Do 5pσ and 6fσ cross in NB¹¹⁺?

An electron in ℝ³ has H = −½Δ − 7/r_A − 5/r_B in atomic units, with A and B fixed R apart. In ξ = (r_A+r_B)/R and η = (r_B−r_A)/R, the level 5pσ has axial angular momentum m = 0, 3 nodes in ξ and one node in η, and 6fσ has m = 0, 2 nodes in ξ and 3 nodes in η (the names are those of the united atom). Are their energies E(R) ever equal?

Bounds are rounded outwards (lower ones down, upper ones up). The column "apart by at least" and the percentage come from the printed bounds.

5pσ starts from charge 12's 5p as −72/25 − (672/125)R². 4sσ and 5pσ never cross, so at large R they end at −49/32 (n = 4 on A) and −49/50 (n = 5 on A), 5pσ with parabolic numbers n₁ = 3, n₂ = 1. There it is about −49/50 − 5/R + 75/(7R²).
6fσ starts from charge 12's 6f as −2 − (4/27)R². 3sσ, 4pσ, 5dσ and 6fσ never cross, so at large R they end at −49/18 (n = 3 on A), −49/32 (n = 4 on A), −25/18 (n = 3 on B) and −49/50 (n = 5 on A), 6fσ with parabolic numbers n₁ = 2, n₂ = 2. There it is about −49/50 − 5/R.
These series put 5pσ lower at small R and 6fσ lower at large R.

With E = −2p²/R², 2r_Ar_B(H−E) is the sum of X = −∂(ξ²−1)∂ + p²(ξ²−1) − 12Rξ on ξ > 1 and Y = −∂(1−η²)∂ + p²(1−η²) − 2Rη on |η| < 1. 5pσ pairs X's fourth eigenvalue α with Y's second β, and 6fσ the third with the fourth. As α + β grows with p and vanishes at the level, a level is above a trial energy exactly when its α + β > 0 there. On Laguerre and Legendre series, X and Y are diagonal plus a sum of squares. Dropping the squares beyond a cut gives exact floors under α and β, and zeroing the coefficients beyond it gives ceilings.
At R = 1.3 and p = 1.45, 5pσ has α ≤ −4.4 and β ≤ 3.6, so α + β ≤ −0.8; 6fσ has α ≥ −12.3 and β ≥ 13.1, so α + β ≥ 0.8. So 5pσ < −2(1.45/1.3)² < 6fσ.
At R = 2 and p = 2.18, 5pσ has α ≥ −4.4 and β ≥ 5.5, so α + β ≥ 1.1; 6fσ has α ≤ −15.2 and β ≤ 14.6, so α + β ≤ −0.6. So 6fσ < −2(2.18/2)² < 5pσ.
Hence they cross between 1.3 and 2. At 2, cuts at N Laguerre and L Legendre terms give:
N | L | 6fσ | 5pσ | apart by at least | time
5 | 5 | [−2.58, −2.43] | [−2.30, −2.28] | 0.13 | 5 ms
5 | 7 | [−2.446, −2.443] | [−2.293, −2.288] | 0.15 | 5 ms

Bisecting [1.3, 2], with cuts that enclose each level to 1/30 of their difference before rounding:
R | 5pσ | 6fσ | lower | N, L (each the larger of the two levels')
1.6 | [−2.449, −2.448] | [−2.434, −2.433] | 5pσ | 6, 7
1.8 | [−2.369, −2.366] | [−2.448, −2.446] | 6fσ | 6, 7
1.7 | [−2.407, −2.406] | [−2.443, −2.441] | 6fσ | 6, 7
1.65 | [−2.428, −2.427] | [−2.439, −2.438] | 6fσ | 6, 8
1.62 | [−2.4397, −2.4396] | [−2.4354, −2.4353] | 5pσ | 6, 8
1.64 | [−2.4313, −2.4312] | [−2.4375, −2.4373] | 6fσ | 6, 8
1.63 | [−2.43543, −2.43542] | [−2.43642, −2.43640] | 6fσ | 7, 8
1.625 | [−2.4376, −2.4375] | [−2.4360, −2.4358] | 5pσ | 6, 8
A crossing lies in [1.625, 1.63], a range of 0.31%. The product RE falls as R grows, by the virial theorem, so the energy there is between 1.63×(−2.4355)/1.625 ≥ −2.443 and 1.625×(−2.4375)/1.63 ≤ −2.430, using long cuts for 5pσ's floor at 1.63 and its ceiling at 1.625.

There, uncertified, 5pσ has kinetic energy 1.75, ⟨ξ⟩ = 2.56 and ⟨η⟩ = −0.35 in its eigenfunctions of X and Y, and 6fσ has 2.60, 2.22 and −0.06, so the slopes differ by 0.85/1.63 ≈ 0.52. Both have m = 0, yet the non-crossing rule fails, because α is a further conserved quantity: about −4.42 for 5pσ and −13.7 for 6fσ.

Since RE falls, on a stretch [x, y] the difference 5pσ − 6fσ is at least (y × 5pσ's floor at y − x × 6fσ's ceiling at x)/y:
on [3.22, 4], (3.22×2.29 − 4×1.81)/4 ≥ 0.0334;
on [2.72, 3.22], (2.72×2.37 − 3.22×1.96)/3.22 ≥ 0.0419;
on [2.4, 2.72], (2.4×2.41 − 2.72×2.08)/2.72 ≥ 0.0464;
on [2.18, 2.4], (2.18×2.43 − 2.4×2.17)/2.4 ≥ 0.0372;
on [2.03, 2.18], (2.03×2.44 − 2.18×2.24)/2.18 ≥ 0.0321;
on [2, 2.03], (2×2.44 − 2.03×2.29)/2.03 ≥ 0.113.
That excludes a crossing from 2 to 4.